Free energy of a sixteen-vertex model on the square lattice

Each edge of the infinite square lattice is empty (0) or carries a bond (1). A vertex has Boltzmann weight 1 with no bond, one bond, two bonds at a right angle or three bonds; 2 with two bonds in line; 3 with four bonds. Bound κ = lim Z^(1/N), where Z sums these weights on a rectangle of N vertices, with the outgoing edges free. The free energy per vertex is −kT ln κ.

Bounds are rounded outwards (lower ones down, upper ones up), and the gaps between them come from the printed numbers.

Let λₙ and μₙ be the growth factors of Z per row on an open strip and on a cylinder, with rows of n vertices. Building Z column by column instead uses a matrix S that is symmetric, because the weights are mirror symmetric. Rayleigh's principle for S, with half of a strip as trial vector, gives κ^(n−m) ≥ λₙ/λₘ for even m < n, and tr Sⁿ gives κⁿ ≤ μₙ for even n (Calkin–Wilf).

Each growth factor is the top eigenvalue of a transfer matrix T, in which a row stands for the n edges that lead to the next. Rows equivalent under spatial symmetry form one class. Entry (i, j) sums the weights of all rows of class j that can follow one of class i.

With no vertices a row is one free edge, so λ₀ = 2.
Strip of 1, on 0, 1: T = [5 4; 4 7], so λ₁ = 6 + √17 ≈ 10.123.
Strip of 2, on 00, 01, 11: T = [13 20 8; 10 26 14; 8 28 25] has the characteristic factor x² − 54x + 117, so λ₂ = 27 + 6√17 ≈ 51.739.
Cylinder of 2, joined both ways round, on 00, 01, 11: T = [7 10 4; 5 14 7; 4 14 15] has the characteristic factor x³ − 36x² + 249x − 370, so μ₂ ≈ 27.407.
Strip of 3, on 000, 001, 010, 011, 101, 111: T = [34 52 25 40 20 16; 26 67 20 51 36 28; 25 40 47 72 16 28; 20 51 36 93 28 50; 20 72 16 56 65 49; 16 56 28 100 49 90] maps (11, 14, 14, 18, 18, 23) to (2900, 3714, 3721, 4766, 4757, 6104), so 2900/11 ≤ λ₃ ≤ 3721/14. Numerically, λ₃ ≈ 264.97.
Cylinder of 3, on 000, 001, 011, 111: T = [18 39 30 8; 13 45 44 14; 10 44 63 25; 8 42 75 50] maps (21, 27, 35, 46) to (2849, 3672, 4753, 6227), so 6227/46 ≤ μ₃ ≤ 3672/27. Numerically, μ₃ ≈ 135.74.
Strip of 4, on 0000, 0001, 0010, 0011, 0101, 0110, 0111, 1001, 1011, 1111: T = [89 136 130 104 100 50 80 52 80 32; 68 175 102 131 130 40 102 94 142 56; 65 102 173 134 134 90 142 40 104 56; 52 131 134 202 142 70 181 70 186 100; 50 130 134 142 202 72 182 72 186 98; 50 80 180 140 144 170 260 32 112 100; 40 102 142 181 182 130 335 56 198 180; 52 188 80 140 144 32 112 170 252 98; 40 142 104 186 186 56 198 126 333 175; 32 112 112 200 196 100 360 98 350 325] maps (17, 22, 22, 28, 28, 28, 36, 28, 36, 46) to (23165, 29670, 29731, 38078, 38078, 38170, 48888, 38000, 48770, 62614), so 29670/22 ≤ λ₄ ≤ 38170/28. Numerically, λ₄ ≈ 1357.6.
Cylinder of 4, on 0000, 0001, 0011, 0101, 0111, 1111: T = [47 136 104 50 80 16; 34 142 134 67 123 28; 26 134 176 72 186 50; 25 134 144 106 186 49; 20 123 186 93 274 90; 16 112 200 98 360 175] maps (21, 27, 35, 35, 45, 58) to (14577, 18742, 24114, 24105, 31056, 40140), so 24105/35 ≤ μ₄ ≤ 18742/27. Numerically, μ₄ ≈ 690.63.

Each eigenvalue lies between a Rayleigh quotient and the largest ratio (Tv)ᵢ/vᵢ of a positive vector (Collatz–Wielandt), and what follows uses those enclosures unrounded, or the exact values. The table skips some odd n, takes the best m, and gives the least gap so far in ln κ over the estimated entropy, Δ ≈ 1.26 per vertex.
n | m | κ ≥ | κ ≤ | gap/Δ | time
1 | 0 | 5.0615 | – | – | <0.01 s
2 | 0 | 5.0861 | 5.2353 | 2.3% | <0.01 s
3 | 2 | 5.1213 | – | 1.7% | <0.01 s
4 | 2 | 5.1223 | 5.1264 | 0.064% | <0.01 s
5 | 4 | 5.1239 | – | 0.039% | <0.01 s
6 | 4 | 5.12395 | 5.12410 | 0.0023% | <0.01 s
8 | 6 | 5.1240207 | 5.1240260 | 8.2×10⁻⁵% | <0.01 s
10 | 8 | 5.12402365 | 5.12402387 | 3.4×10⁻⁶% | 0.02 s
12 | 10 | 5.1240237812 | 5.1240237896 | 1.3×10⁻⁷% | 0.07 s

Altogether 1.6339400251 ≤ ln κ ≤ 1.6339400269. With all weights raised to the powers 1 ∓ 0.0001, μ₁₂ gives κ ≤ 5.1238307447 and κ ≤ 5.1242168600. As ln κ is convex in that power, chords to κ ≥ 5.1240237812 bound its slope, the mean log weight per vertex: 0.376735 ≤ ⟨ln w⟩ ≤ 0.376804. So the entropy has 1.257136 ≤ ln κ − ⟨ln w⟩ ≤ 1.257206.